Temple's inequality by Wick ordering in two dimensions

(a) A particle in two dimensions has H = −∇² + V with V = x⁴/10 + x²y²/5 + y⁴/5 + y² (ħ²/2m = 1). E₀ is its lowest energy. Enclose E₀ from the mean and variance of H in a Gaussian.
(b) As in (a), with V = x⁴/10 + x²y²/5 + y⁴/2 + y².

Bounds are rounded outwards (lower ones down, upper ones up), and energy variances are rounded up. Gaps and percentages come from the rounded numbers as printed.

(a) The ground state is unchanged by every reversal of coordinates that keeps V; let E₁ be the next such level. With V₀ = 9x²/16 + 25y²/16,
  V − V₀ = (1/10)(x² + y² − 45/16)² + y⁴/10 − 405/512
V₀'s first such excited state is the one that grows as x² times its Gaussian, at 3/4 + 5/4 + 3/2 + 3/2 = 5, so E₁ ≥ 5 − 405/512 > 21/5 = ρ. If E₁ ≥ ρ, then (H − E₀)(H − ρ) ≥ 0, so a state of mean energy η < ρ and variance σ² gives Temple's bounds η − σ²/(ρ − η) ≤ E₀ ≤ η.

If a Gaussian φ² gives x the variance α, the Wick powers :x²: = x² − α, :x³: = x³ − 3αx and :x⁴: = x⁴ − 6αx² + 3α² are orthogonal, with ⟨(:xⁿ:)²⟩ = n!αⁿ. Mixed powers are their products. In them, the constant term of Hφ/φ is η and the rest gives σ².

Take φ = e^(−x²/2 − 3y²/4), with variances (1/2, 1/3). Then
  Hφ/φ = x⁴/10 + x²y²/5 + y⁴/5 − x² − 5y²/4 + 5/2
    = (1/10):x⁴: + (1/5):x²y²: + (1/5):y⁴: − (19/30):x²: − (3/4):y²: + 211/120
  σ² = (1/10)²(3/2) + (1/5)²(1/9) + (1/5)²(8/27) + (19/30)²(1/2) + (3/4)²(2/9) ≤ 0.357
with 56% of that from :x²:. So η = 211/120 and E₀ ≥ 211/120 − 0.357/(21/5 − 211/120) > 1.612.

Take φ = e^(−3x²/8 − 5y²/8), with variances (2/3, 2/5). Then
  Hφ/φ = x⁴/10 + x²y²/5 + y⁴/5 − 9x²/16 − 9y²/16 + 2
    = (1/10):x⁴: + (1/5):x²y²: + (1/5):y⁴: − (33/400):x²: + (61/1200):y²: + 631/375
  σ² = (1/10)²(128/27) + (1/5)²(64/225) + (1/5)²(384/625) + (33/400)²(8/9) + (61/1200)²(8/25) ≤ 0.0903
with 52% of that from :x⁴:. So η = 631/375 and E₀ ≥ 631/375 − 0.0903/(21/5 − 631/375) > 1.646.

So 1.646 ≤ E₀ ≤ 1.683, a gap of 2.2% of the zero-point energy. Numerically (uncertified) E₀ ≈ 1.6701. On the same scale the lower bounds 1.612 and 1.646 miss it by 3.5% and 1.4%, and the upper bounds 1.759 and 1.683 by 5.3% and 0.77%.

(b) With V₀ = 4x²/9 + 16y²/9,
  V − V₀ = (1/10)(x² + y² − 20/9)² + (2/5)(y² − 5/12)² − 365/648
V₀'s first such excited state is the one that grows as x² times its Gaussian, at 2/3 + 4/3 + 4/3 + 4/3 = 14/3, so E₁ ≥ 14/3 − 365/648 > 41/10 = ρ.

Take φ = e^(−x²/2 − 3y²/4), with variances (1/2, 1/3). Then
  Hφ/φ = x⁴/10 + x²y²/5 + y⁴/2 − x² − 5y²/4 + 5/2
    = (1/10):x⁴: + (1/5):x²y²: + (1/2):y⁴: − (19/30):x²: − (3/20):y²: + 223/120
  σ² = (1/10)²(3/2) + (1/5)²(1/9) + (1/2)²(8/27) + (19/30)²(1/2) + (3/20)²(2/9) ≤ 0.3
with 67% of that from :x²:. So η = 223/120 and E₀ ≥ 223/120 − 0.3/(41/10 − 223/120) = 55667/32280 > 1.724.

Take φ = e^(−3x²/8 − 3y²/4), with variances (2/3, 1/3). Then
  Hφ/φ = x⁴/10 + x²y²/5 + y⁴/2 − 9x²/16 − 5y²/4 + 9/4
    = (1/10):x⁴: + (1/5):x²y²: + (1/2):y⁴: − (23/240):x²: − (7/60):y²: + 649/360
  σ² = (1/10)²(128/27) + (1/5)²(16/81) + (1/2)²(8/27) + (23/240)²(8/9) + (7/60)²(2/9) ≤ 0.141
with 53% of that from :y⁴:. So η = 649/360 and E₀ ≥ 649/360 − 0.141/(41/10 − 649/360) > 1.741.

So 1.741 ≤ E₀ ≤ 1.803, a gap of 3.5% of the zero-point energy. Numerically (uncertified) E₀ ≈ 1.7861. On the same scale the lower bounds 1.724 and 1.741 miss it by 3.5% and 2.5%, and the upper bounds 1.859 and 1.803 by 4.1% and 0.95%.